Bounds on the spread of a π₁ hole in 2-pyrimidinone

2-Pyrimidinone, C₄H₄N₂O, is the planar ring NH–C(O)–N–CH–CH–CH, numbered 1 to 6 in that order, with O7 on C2. The ring atoms lie on a circle in the yz plane, with z pointing from its centre to N1 and numbers increasing from +z towards +y, and outside bonds are radial. It has N1–C2 = 1.41, C2–N3 = 1.40, N3–C4 = 1.30, C4–C5 = 1.43, C5–C6 = 1.37, C6–N1 = 1.36, C2–O7 = 1.21, N–H = 1.01 and C–H = 1.09 Å. Ĥ is the Coulomb Hamiltonian of 8 π electrons (42 more are frozen) in 7 orbitals: π₁² π₂² π₃² π₄² of Hartree–Fock (RHF) in cc-pVDZ, and the 3 virtual π combinations closest to the STO-3G space. Its rounded integrals define a finite-basis problem, not the continuum one. Energies are in eV, with totals counted from E(RHF) = −337.586 Eh. The Fock levels are π₁ −16.97 (34% on N1), π₂ −13.41 (38% on O7), π₃ −12.71 (34% on C4), π₄ −9.13 (34% on C5), π₅ 4.48 (33% on C4), π₆ 6.81 (35% on C2) and π₇ 11.11 (22% on C2). Percentages are uncertified weights of orbitals on atoms and, below, of vectors in excitations i → a of the RHF determinant (only the largest are listed).

ψ is the lowest of 490 ¹A′ states (in Cs). An electron is suddenly removed from π₁. Bound the probability F(t) that the ion is left less than t above ψ, from k Lanczos steps on the normalized hole state. Their diagonal and off-diagonal elements a_k and b_k are fixed by its first 2k energy moments (ψ comes from an untimed, verified diagonalization). Bounds are rounded outwards. Widths are taken from the printed bounds; other table entries, intermediate steps and diagnostics use unrounded values.

The π₁ spin orbital has occupation 0.9899, and its hole spreads over 784 ²A″ states with mean a₁ = 17.136, against Koopmans' 16.97. The variance, b₁² = 3.934², is 17% π₂ π₄ → π₅, 9.7% π₂ π₄ → π₆ and 8.7% π₁ π₃ → π₅. By Cantelli, F(13) ≤ 3.934²/(3.934² + 4.136²) < 0.476 and F(25) ≥ 7.864²/(3.934² + 7.864²) ≈ 0.799.

With a₂ = 24.782 and b₂ = 7.518, the orthonormal polynomials at t = 19 are p₁ = 1.864/3.934 = 0.4738 and p₂ = (−5.782×0.4738 − 3.934)/7.518 = −0.8877. So a line at 19 can hold at most 1/(1 + 0.4738² + 0.8877²) ≈ 0.497. It does so when the Lanczos matrix is extended to 3×3 with the diagonal element 19 − 7.518×0.4738/(−0.8877) ≈ 23.0, which gives the rounded weights 0.4636 at 13.9, 0.4969 at 19 and 0.0395 at 32.1. By the Chebyshev–Markov–Stieltjes inequalities, its weight below t, without and with that line, encloses the true one: F(19) is in [0.463, 0.961]. No gap is needed.

The chain goes on with (a, b) = (32.2, 10.6), (38.5, 13.1), …, and 32 steps take 14 ms. The table bounds F(t), and its last row the most that any cell of a fine partition of the energy axis can hold:
t | k = 1 | k = 2 | k = 4 | k = 8 | k = 16 | k = 32
13 | [0, 0.476] | [0, 0.297] | [0, 0.131] | [0, 0.079] | [0, 0.025] | [0.003, 0.004]
15 | [0, 0.773] | [0, 0.754] | [0.013, 0.715] | [0.084, 0.661] | [0.328, 0.591] | [0.528, 0.558]
16 | [0, 0.924] | [0.006, 0.902] | [0.230, 0.776] | [0.335, 0.718] | [0.506, 0.611] | [0.552, 0.562]
17 | [0, 0.999] | [0.126, 0.935] | [0.402, 0.820] | [0.459, 0.771] | [0.539, 0.657] | [0.555, 0.578]
18 | [0.045, 1] | [0.311, 0.950] | [0.497, 0.867] | [0.527, 0.833] | [0.556, 0.776] | [0.581, 0.737]
19 | [0.183, 1] | [0.463, 0.961] | [0.557, 0.916] | [0.579, 0.895] | [0.609, 0.872] | [0.692, 0.811]
21 | [0.490, 1] | [0.645, 0.980] | [0.662, 0.972] | [0.712, 0.954] | [0.794, 0.922] | [0.844, 0.888]
25 | [0.799, 1] | [0.807, 1] | [0.875, 0.991] | [0.895, 0.984] | [0.914, 0.976] | [0.930, 0.965]
any one line | ≤ 1 | ≤ 0.90 | ≤ 0.71 | ≤ 0.62 | ≤ 0.57 | ≤ 0.54

Diagonalization (uncertified) finds the main lines 0.52 at 14.40 (47% π₁ hole), 0.14 at 17.74 (19% π₂ π₃ → π₅), 0.038 at 18.87 (26% π₃ π₄ → π₅) and 0.091 at 19.54 (19% π₃ π₄ → π₅). The widest interval left, at t = 18, is 0.26 eV from the line at 17.74. By k = 32, at least 46% of the π₁ hole is provably outside its strongest line.

For each hole, the same bounds on F at a window's two ends bound the weight in it:
hole | occupation | a₁ | b₁ | k | heaviest Ritz line | window | weight in it
π₁ | 0.990 | 17.14 | 3.93 | 32 | 0.529 at 14.40 | 12 to 16 | [0.549, 0.558]
π₂ | 0.981 | 13.90 | 4.29 | 32 | 0.709 at 12.05 | 10 to 14 | [0.765, 0.768]
π₃ | 0.974 | 13.21 | 3.62 | 32 | 0.700 at 11.63 | 10 to 14 | [0.773, 0.774]
π₄ | 0.970 | 9.65 | 4.15 | 32 | 0.910 at 8.50 | 6 to 10 | [0.910, 0.911]